An electron and a repulsive charge in a hard sphere with a cubic field

In atomic units and without spin, H = ½p² + 1/r − 40(x⁴ + y⁴ + z⁴ − 3x²y² − 3y²z² − 3z²x²) in the continuum ball r < 1, with ψ = 0 at its wall. Enclose E, the lowest level with L_z ≡ 0 mod 4, even parity in y and even parity in z. Levels are counted within that sector.

Bounds are rounded outwards (lower ones and floors down, upper ones up). Gaps come from the printed numbers.

Split off U = −40(x⁴ + y⁴ + z⁴ − 3x²y² − 3y²z² − 3z²x²), which is at least −40 in the ball. The rest separates, and local energies bound its first levels:
level | orbital (m) | at least | with U = −40
1 | 1s | 7.27 | −32.73
2 | 3d (0) | 18.23 | −21.77
3 | 2s | 22.79 | −17.21
4 | 5g (0) | 34.91 | −5.09
5 | 5g (4) | 34.91 | −5.09
6 | 4d (0) | 43.38 | 3.38
7 | 3s | 47.89 | 7.89
8 | 7i (0) | 56.60 | 16.60
9 | 7i (4) | 56.60 | 16.60
10 | 6g (0) | 70.24 | 30.24

Try f = (1 − r)Y(0, 0), where Y(ℓ, m) are normalized spherical harmonics with Condon–Shortley signs, taken real and going as cos mφ.
  (x⁴ + y⁴ + z⁴ − 3x²y² − 3y²z² − 3z²x²)Y(0, 0) = r⁴[(√35/21)Y(4, 4) + (1/3)Y(4, 0)], and ⟨r⁴⟩ = 5/42.
With ⟨½p²⟩ = 5 and ⟨1/r⟩ = 5/2, E ≤ 5 + 2.5 ≤ 7.50, and the variance is 24.41. Temple's bound E ≥ ⟨H⟩ − variance/(ρ − ⟨H⟩) needs a floor ρ under level 2 but above ⟨H⟩, and −21.77 is too low.

To raise it, replace U by sU − 40(1 − s), so that every level rises with s. A floor ρ for one level then stays valid at larger s. There, each negative root of (H − ρ)v = μ(H − ρ)²v in a basis gives a floor ρ + 1/μ for one of the levels below (Lehmann). With 100 polynomials, and each s chosen beforehand from their Ritz values:
s | floor used | new floors, from level 1 | seconds, given the matrices
0.3 | 30.24 for level 10 | −20.77, −10.65, −5.35, 5.98, 6.72, 14.65, 19.88, 27.71, 29.55 | 0.006
0.45 | 27.71 for level 8 | −14.82, −5.17, 0.47, 11.52, 12.57, 20.28, 25.87 | 0.005
0.55 | 25.87 for level 7 | −10.86, −1.54, 4.30, 15.23, 16.45, 24.04 | 0.005
0.7 | 24.04 for level 6 | −4.95, 3.85, 9.98, 20.81, 22.24 | 0.006
0.95 | 20.81 for level 4 | 4.84, 12.70, 19.22 | 0.006
1 | 19.22 for level 3 | 6.79, 14.45 | 0.004
With ρ = 14.45 as the floor for level 2, the single function f gives E ≥ 7.500 − 24.41/6.95 ≥ 3.9. Four orthogonal functions, each normalized, do better:
function | row of H | row of H² | coefficient
(1 − r)Y(0, 0) | 7.50, −1.32, −2.11, −2.49 | 80.66, −50.03, −95.17, −112.60 | 15
(1 − r)(r − 1/2)Y(0, 0) | −1.32, 24.50, −3.19, −3.77 | −50.03, 895.71, −223.98, −265.02 | 1
r⁴(1 − r)Y(4, 4) | −2.11, −3.19, 38.18, −1.79 | −95.17, −223.98, 2369.46, −134.91 | 1
r⁴(1 − r)Y(4, 0) | −2.49, −3.77, −1.79, 37.58 | −112.60, −265.02, −134.91, 2323.86 | 1
That mixture has ⟨H⟩ ≈ 1592.66/228 ≈ 6.99, ⟨H²⟩ ≈ 14755.71/228 ≈ 64.72 and variance 15.9, so 4.8 ≤ E ≤ 7.0.

Lehmann's lower bound is Temple's for the best mixture. Here it and Ritz's upper bound use polynomials in r, x, y and z that vanish at the wall, and Δ ≈ 7.66 is the distance to level 2.
degree | functions | Lehmann from 14.45 | Ritz | gap/Δ | seconds, given the matrices
1 | 1 | 3.9 | 7.6 | 0.48 | 0.003
2 | 2 | 4.1 | 7.4 | 0.43 | 0.003
3 | 4 | 5.8 | 7.3 | 0.20 | 0.004
4 | 6 | 5.8 | 7.3 | 0.20 | 0.003
5 | 10 | 6.22 | 6.86 | 0.084 | 0.005
7 | 20 | 6.724 | 6.802 | 0.010 | 0.003
9 | 35 | 6.760 | 6.796 | 0.0047 | 0.004
11 | 56 | 6.7926 | 6.7939 | 1.7e-4 | 0.006
14 | 100 | 6.793739 | 6.793758 | 2.5e-6 | 0.008
The first floor, −21.77, is below E itself.

The best function has ⟨x⁴ + y⁴ + z⁴ − 3x²y² − 3y²z² − 3z²x²⟩ ≈ 0.0276 (f has 0), and its largest weights are 0.9795 on Y(0, 0), 0.0118 on Y(4, 0), 0.0084 on Y(4, 4), 1.4e-4 on Y(6, 4) and 4.7e-5 on Y(8, 0) (uncertified).

Scaling the applied field:
factor | steps in s | level 2's floor before | after | lower | upper
0.1 | 1 | 14.23 | 17.96 | 7.2703 | 7.2704
0.3 | 1 | 6.23 | 17.35 | 7.2375 | 7.2376
0.7 | 4 | −9.77 | 15.85 | 7.0571 | 7.0572
1 | 6 | −21.77 | 14.45 | 6.7937 | 6.7938
1.3 | 8 | −33.77 | 12.78 | 6.3764 | 6.3766